# Superexchange as a rigorous lower bound: the π electrons of azete with its C1–H5 bond stretched to 2.25 Å

Azete (C₃H₃N, SMILES C1=CN=C1, with its heavy atoms numbered from the left), with its C1–H5 bond stretched from 1.07 to 2.25 Å. Bond lengths in Å: C1–C2 1.33; N–C4 1.27. We keep 4 electrons in 4 atom-centred combinations of RHF/6-31G* orbitals, and freeze the other 24. They are 1 = p(C1), 2 = p(C2), 3 = p(N), 4 = p(C4). Only the Coulomb integrals (pp|qq) are kept, and the mean field of the others is included in h.

H = Σ h_pq E_pq + ½ Σ (pq|rs) (E_pq E_rs − δ_qr E_ps), where E_pq = a†_p↑ a_q↑ + a†_p↓ a_q↓. It is defined by these rounded integrals, in units of 5 millihartree, with h_pq = h_qp and (pq|rs) = (qp|rs) = (rs|pq). Any others are zero.
h11 = −255, h22 = −262, h33 = −291, h44 = −261, h12 = −30, h13 = 2, h14 = −22, h23 = −20, h24 = −2, h34 = −32
(11|11) = 125, (11|22) = 68, (11|33) = 48, (11|44) = 60, (22|22) = 125, (22|33) = 61, (22|44) = 49, (33|33) = 145, (33|44) = 72, (44|44) = 126

Proved bounds are rounded outwards, and the gaps between them come from the printed numbers. Means, estimates and other approximate numbers below are rounded one at a time, so a list of them can miss its exact total in the last digit, and one that shows as zero may just be small. The bounds and gains that are used to compare choices come from unrounded coefficients, so a proof with rounded ones can differ from them. Choices that are combined are tuned again together, so their gains do not simply add.

The aim is to bound the lowest energy E of 4 electrons from below, starting from the limit of weak hopping. Write n_p = E_pp, T_pq = E_pq + E_qp and S_p for the spin in orbital p, with numbers in place of subscripts, as in T12.

## Charges, spins and hops

H = D − 30 T12 + 2 T13 − 22 T14 − 20 T23 − 2 T24 − 32 T34,
where D depends only on the occupations. It is Σ h_pp n_p, plus (pp|pp) for each doubly occupied orbital, plus (pp|qq) n_p n_q for each p < q.

Writing the occupations of orbitals 1 to 4 in a row, D is lowest for 1111, where it is −711. If the hops t T_pq between two singly occupied orbitals lead to occupations that are higher by Δ and Δ′, second-order perturbation theory lowers their singlet by J ≈ 2t²/Δ + 2t²/Δ′. That is Anderson's superexchange, which is an estimate and not a bound.

| hop | t | rise in D | estimated J |
| --- | --- | --- | --- |
| T12 | −30 | 62 (to 2011), 52 (to 0211) | 63.65 |
| T13 | 2 | 108 (to 2101), 66 (to 0121) | 0.20 |
| T14 | −22 | 66 (to 2110), 65 (to 0112) | 29.56 |
| T23 | −20 | 90 (to 1201), 58 (to 1021) | 22.68 |
| T24 | −2 | 72 (to 1210), 81 (to 1012) | 0.21 |
| T34 | −32 | 43 (to 1120), 84 (to 1102) | 72.01 |

## A trial state

H is small enough to diagonalize numerically, so we use the ground state to choose the total spin and up to six ways to pair the spins. Start from a spin state Φ with the occupations 1111, creating the electrons in the order of their orbitals. A bracket [pq] means that the spins of p and q are ↑↓ − ↓↑. Then mix in the hops, with amplitudes that are tuned between 0 and twice the estimate −t/Δ, and rounded:
Φ = 10[12][34] − [13][24]
X = 0.37 E12 + 0.35 E21 − 0.06 E31 + 0.1 E14 + 0.2 E41 + 0.17 E23 + 0.12 E32 + 0.05 E42 + 0.48 E34 + 0.28 E43
ψ = (1 + X + X²/2) Φ
Summing exactly over its determinants gives, for the main couplings and hops,
⟨S1·S2⟩ ≈ −0.57, ⟨S1·S4⟩ ≈ −0.05, ⟨S2·S3⟩ ≈ −0.06, ⟨S3·S4⟩ ≈ −0.56
⟨T12⟩ ≈ 1.57, ⟨T14⟩ ≈ 0.19, ⟨T23⟩ ≈ 0.07, ⟨T34⟩ ≈ 1.59
The hops contribute −103.92 to its energy and the rest of H −685.10, both rounded up, so E ≤ −789.02.

## Completing the square on each hop

When orbitals p and q hold two electrons, T_pq connects only their singlet |s⟩ to |20⟩ and |02⟩, each with the amplitude √2. For any α, α′ > 0 take the vectors x = α|20⟩ + √2 t|s⟩ and y = α′|02⟩ + √2 t|s⟩. The nonnegative operator xx†/α + yy†/α′ is then that part of t T_pq, plus α|20⟩⟨20| + α′|02⟩⟨02| + J|s⟩⟨s|. When they hold one or three electrons, T_pq has the eigenvalues ±1, so t T_pq + |t| ≥ 0. Altogether,
t T_pq ≥ −F(n_p, n_q) − J |s⟩⟨s|, with J = 2t²/α + 2t²/α′,
where F(2, 0) = α, F(0, 2) = α′, F = |t| when n_p + n_q is odd, and F = 0 otherwise. On singly occupied orbitals |s⟩⟨s| = ¼ − S_p·S_q.

A larger α gives a smaller J, but it is taken from the energy of the ionic occupations, which mustn't sink below the rest. So α can be about Δ, less |t| for each other hop that the transfer leaves with an odd number of electrons, plus the spin energy that the transfer destroys. Occupations with two transfers limit the sum of two α, and at a fixed sum, Σ t²/α is least with each α in proportion to |t|. These values were tuned numerically, and each J is rounded up. To allow for rounding, the tuning for a proof keeps 1.5 millihartree to spare on all the occupations but those of Φ.

| hop | Σ of the sizes of the other hops at its ends | α | α′ | J |
| --- | --- | --- | --- | --- |
| T12 | 46 | 66 | 76 | 50.96 |
| T13 | 104 | 55 | 55 | 0.3 |
| T14 | 66 | 43 | 49 | 42.27 |
| T23 | 66 | 44 | 39 | 38.7 |
| T24 | 104 | 55 | 55 | 0.3 |
| T34 | 46 | 71 | 81 | 54.13 |

Now H is at least D − Σ F plus spin terms. These are −J/4 for each hop whose orbitals are both singly occupied, and the Heisenberg model
50.96 S1·S2 + 0.3 S1·S3 + 42.27 S1·S4 + 38.7 S2·S3 + 0.3 S2·S4 + 54.13 S3·S4

## Bounding the spins

Each S_p·S_q lies between −¾ and ¼, which gives about −140.00. But a spin can't satisfy all its couplings at once, so split the model into clusters and bound each whole. Three spins with the couplings a, b and c have their lowest doublet at −(a + b + c)/4 − ½ √(a² + b² + c² − ab − bc − ca), because adding (a + b + c)/4 leaves an operator whose square is constant on doublets. The formula for three spins also gives the lowest singlet of four spins, with a, b, c = J12 + J34, J13 + J24, J14 + J23 in terms of their couplings. Every level of four spins that isn't a singlet appears among the four states with one spin down.

- 50.96 S1·S2 + 0.3 S1·S3 + 42.27 S1·S4 + 38.7 S2·S3 + 0.3 S2·S4 + 54.13 S3·S4 has a, b, c = 105.09, 0.6, 80.97, so the lowest singlet is near −94.05, the lowest state with one spin down near −46.49 and the state with all spins up near 46.67. It is at least −94.05.

With −J/4 for each hop between lone spins, summed and rounded down, the spin terms in 1111 are at least −94.05 − 46.67 = −140.72.

## Checking the occupations

An empty or doubly occupied orbital has no spin, so it drops out of its clusters, and what is left of each is bounded in the same way, rounding down. What remains is a classical problem: to find the lowest total among the 19 ways to occupy the orbitals. The closest contenders are these.

| occupations | D − D(1111) | Σ F | spin terms, at least | total |
| --- | --- | --- | --- | --- |
| 1111 | 0 | 0 | −140.72 | −140.72 |
| 2020 | 81 | 219 | 0 | −138 |
| 0202 | 112 | 250 | 0 | −138 |
| 0220 | 119 | 257 | 0 | −138 |

The other 15 have totals of at least −124.96. Hence E ≥ −711 − 140.72 = −851.72.

The lower bound is at most 62.70 below the upper bound. Evaluating each nonnegative part in ψ shows where that slack lies.

| part | slack |
| --- | --- |
| the squares for T12 | 7.20 |
| the squares for T14 | 13.24 |
| the squares for T23 | 14.29 |
| the squares for T34 | 7.12 |
| the squares for the weaker hops | 5.44 |
| the bounds on the spin terms | 6.04 |
| occupations whose total isn't the lowest | 9.37 |

## Letting α depend on the other orbitals

A transfer can cost much less once other electrons have moved, and a single α has to respect the cheapest case. The least rise in D for each of the main hops between lone spins, first from 1111 and then from any occupations with one electron at each of its ends, is: T12, 52 and 28; T13, 66 and 47; T14, 65 and 22; T23, 58 and 15; T24, 72 and 53; T34, 43 and 19.

The other orbitals' occupations commute with T_pq, so its squares may depend on them. When they differ from those in 1111, use other values β and β′ in place of α and α′. The singlet then costs 2t²/β + 2t²/β′, and any excess over J, rounded up, becomes F(1, 1).

With everything optimized again and nothing rounded, the bound would be about −850.69 without any β. From there, using β for one hop would gain (computed, not proved): T12, 9.57; T13, 0.00; T14, 15.37; T23, 15.37; T24, 0.00; T34, 10.28. Doing it for all of these would gain 21.31. A hop can help with others though not alone, so start from all of them, and leave out each in turn, smallest gain first, if nine tenths of that total remains. Do it for T14 and T23.

| hop | α | α′ | J | β, β′ and F(1, 1) |
| --- | --- | --- | --- | --- |
| T12 | 76 | 75 | 47.69 | none |
| T13 | 59 | 47 | 0.31 | none |
| T14 | 63 | 62 | 30.98 | 28, 32, 33.85 |
| T23 | 80 | 48 | 26.67 | 30, 26, 30.77 |
| T24 | 47 | 59 | 0.31 | none |
| T34 | 69 | 94 | 51.47 | none |

The clusters become
- 47.69 S1·S2 + 0.31 S1·S3 + 30.98 S1·S4 + 26.67 S2·S3 + 0.31 S2·S4 + 51.47 S3·S4 has a, b, c = 99.16, 0.62, 57.65, so the lowest singlet is near −82.20, the lowest state with one spin down near −39.27 and the state with all spins up near 39.36. It is at least −82.21.

With −J/4 for each hop between lone spins, summed and rounded down, the spin terms in 1111 are at least −82.21 − 39.36 = −121.57.

| occupations | D − D(1111) | Σ F | spin terms, at least | total |
| --- | --- | --- | --- | --- |
| 1111 | 0 | 0 | −121.57 | −121.57 |
| 1120 | 43 | 115 | −47.7 | −119.7 |
| 0211 | 52 | 121 | −51.48 | −120.48 |
| 1021 | 58 | 147.85 | −30.99 | −120.84 |
| 0112 | 65 | 158.77 | −26.68 | −120.45 |
| 2110 | 66 | 159.77 | −26.68 | −120.45 |
| 2020 | 81 | 199 | 0 | −118 |
| 1201 | 90 | 179.85 | −30.99 | −120.84 |
| 0202 | 112 | 231 | 0 | −119 |
| 0220 | 119 | 238 | 0 | −119 |

The other 9 have totals of at least −118. Hence E ≥ −711 − 121.57 = −832.57.

The lower bound is at most 43.55 below the upper bound. Evaluating each nonnegative part in ψ shows where that slack lies.

| part | slack |
| --- | --- |
| the squares for T12 | 5.69 |
| the squares for T14 | 10.71 |
| the squares for T23 | 11.80 |
| the squares for T34 | 5.54 |
| the squares for the weaker hops | 5.05 |
| the bounds on the spin terms | 2.57 |
| occupations whose total isn't the lowest | 2.18 |
| rounding of the total and of the rows above | 0.01 |

## Result

So −832.57 ≤ E ≤ −789.02 is proved for this Hamiltonian. The window is 43.55 wide (about 218 millihartree). Diagonalizing in floating point gives E ≈ −791.79, which isn't part of the proof.